Limits on short-range order in an alloy on the lattice of coupled ladders

The infinite lattice of coupled ladders has sites (0,0), (3,0), repeated with periods (0,3) and (7,0), with metric R² = x² + y². A fraction θ of the sites hold solute atoms (n = 1), and the rest host atoms (n = 0). Each symmetry class of pairs has a mean P = ⟨nᵢnⱼ⟩ and a Warren–Cowley parameter α = (P − θ²)/(θ − θ²).

class | R² | example | pairs per site
1 | 9 | (0,0) to (0,3) | 1
1′ | 9 | (0,0) to (3,0) | 1/2
2 | 16 | (−4,0) to (0,0) | 1/2
4 | 25 | (−4,0) to (0,3) | 1

Bound α₄ from both sides, over all arrangements with (θ, α₁, α₁′, α₂) = (1/5, 0.35, −0.25, 0.5), (1/5, 0.05, −0.1, 0.7) or (1/2, 0.05, −0.35, −0.6).

An inequality that holds in every state of a small cluster can be averaged over all the cluster's symmetry images. That makes it a linear constraint on the moments (θ, P₁, P₁′, P₂, P₄) in any configuration, periodic or not. Below, a, b, c, … are the values on a cluster's sites, in order, and brackets give the classes of their pairs. Coexisting domains of periodic structures attain any weighted mean of their moments.

For (1/5, 0.35, −0.25, 0.5), P = (1 + 4α)/25.
Trivially P₁ ≥ 0, so α₁ ≥ −1/4. Let I be the pure host, with moments (0, 0, 0, 0, 0). Let II be solute atoms only where 2x + 7y ≡ 0 mod 14 (4-site cell), with moments (1/4, 0, 0, 0, 0). The mixture (1/5) I + (4/5) II attains it.
On the pair a (0,0), b (0,3) [in class 1], L₁ = ⟨b(1−a)⟩ = θ − P₁ ≥ 0.
P₁ = θ − L₁ ≤ 1/5, so α₁ ≤ 1. Let III be the pure solute, with moments (1, 1, 1, 1, 1). The mixture (4/5) I + (1/5) III attains it.

Now fix α₁ = 0.35, so that P₁ = 12/125.
Trivially P₁′ ≥ 0, so α₁′ ≥ −1/4. Let IV be solute atoms only where x + y ≡ 0 mod 2 (4-site cell), with moments (1/2, 0, 0, 1/2, 0). Let V be solute atoms only where 8x + 7y ≡ 0, 3, 7, 17, 38, 42, 45, 52 mod 56 (16-site cell), with moments (1/2, 1/4, 0, 0, 1/4). The mixture (3/5) I + (2/125) IV + (48/125) V attains it.
On (0,0), (3,0) [in class 1′], L₂ = ⟨b(1−a)⟩ = θ − P₁′ ≥ 0.
P₁′ = θ − L₂ ≤ 1/5, so α₁′ ≤ 1. Let VI be solute atoms only where x + 7y ≡ 0, 3 mod 14 (4-site cell), with moments (1/2, 0, 1/2, 0, 1/2). The mixture (87/125) I + (26/125) VI + (12/125) III attains it.

Now fix α₁′ = −0.25, so that P₁ = 12/125 and P₁′ = 0.
Trivially P₂ ≥ 0, so α₂ ≥ −1/4. Let VII be solute atoms only where 2x + 7y ≡ 0, 13 mod 14 (4-site cell), with moments (1/2, 0, 0, 0, 1/2). The mixture (3/5) I + (2/125) VII + (48/125) V attains it.
On (−4,0), (0,0) [in class 2], L₃ = ⟨a(1−b)⟩ = θ − P₂ ≥ 0.
P₂ = θ − L₃ ≤ 1/5, so α₂ ≤ 1. Let VIII be solute atoms only where x ≡ 0 mod 2 (4-site cell), with moments (1/2, 1/2, 0, 1/2, 1/2). The mixture (3/5) I + (26/125) IV + (24/125) VIII attains it.

Now fix α₂ = 0.5, so that P₁ = 12/125, P₁′ = 0 and P₂ = 3/25.
On the right triangle a (−4,0), b (0,0), c (0,3) [bc in class 1; ab in 2; ac in 4], the integer N = a−b+c has ⟨N⟩ = θ and ⟨N²⟩ = 3θ − 2P₁ − 2P₂ + 2P₄, so N(N−1) ≥ 0 gives L₄ = θ − P₁ − P₂ + P₄ ≥ 0.
P₄ = P₁ + P₂ + L₄ − θ ≥ 2/125, so α₄ ≥ −3/20. Let IX be solute atoms only where x ≡ 0 mod 7 (2-site cell), with moments (1/2, 1/2, 0, 0, 0). The mixture (3/5) I + (26/125) IV + (4/25) IX + (4/125) VIII attains it.
On the sites of L₄, (b+c−a)(b+c−a−1) ≥ 0 gives L₅ = θ + P₁ − P₂ − P₄ ≥ 0.
P₄ = θ + P₁ − P₂ − L₅ ≤ 22/125, so α₄ ≤ 17/20. The mixture (3/5) I + (4/25) VII + (6/125) IV + (24/125) VIII attains it. These bounds on α₄ span 80% of a lone pair's range, −1/4 to 1.

For (1/5, 0.05, −0.1, 0.7), P = (1 + 4α)/25, so P₁ = 6/125, P₁′ = 3/125 and P₂ = 19/125.
Trivially P₄ ≥ 0, so α₄ ≥ −1/4. Let X be solute atoms only where y ≡ 0 mod 2 (4-site cell), with moments (1/2, 0, 1/2, 1/2, 0). The mixture (3/5) I + (32/125) IV + (6/125) X + (12/125) IX attains it.
P₄ = θ + P₁ − P₂ − L₅ ≤ 12/125, so α₄ ≤ 7/20. The mixture (78/125) I + (12/125) VII + (26/125) IV + (6/125) VIII + (3/125) III attains it. These bounds on α₄ span 48% of a lone pair's range, −1/4 to 1.

For (1/2, 0.05, −0.35, −0.6), P = (1 + α)/4, so P₁ = 21/80, P₁′ = 13/80 and P₂ = 1/10.
On the sites of L₄, (a+b+c−1)(a+b+c−2) ≥ 0 gives L₆ = 1 − 3θ + P₁ + P₂ + P₄ ≥ 0.
P₄ = 3θ + L₆ − 1 − P₁ − P₂ ≥ 11/80, so α₄ ≥ −9/20. Let XI be solute atoms only where x ≡ 0, 3 mod 14 (4-site cell), with moments (1/2, 1/2, 1/2, 0, 0). The mixture (11/40) VII + (1/5) IV + (1/5) IX + (13/40) XI attains it.
On the sites of L₄, (a+b−c)(a+b−c−1) ≥ 0 gives L₇ = θ − P₁ + P₂ − P₄ ≥ 0.
P₄ = θ − P₁ + P₂ − L₇ ≤ 27/80, so α₄ ≤ 7/20. The mixture (1/10) I + (7/20) VII + (1/8) VI + (13/40) IX + (1/10) III attains it. These bounds on α₄ span 40% of a lone pair's range, −1 to 1.

The searches whose results were kept took under 0.01 s, with candidate clusters and inequalities already listed.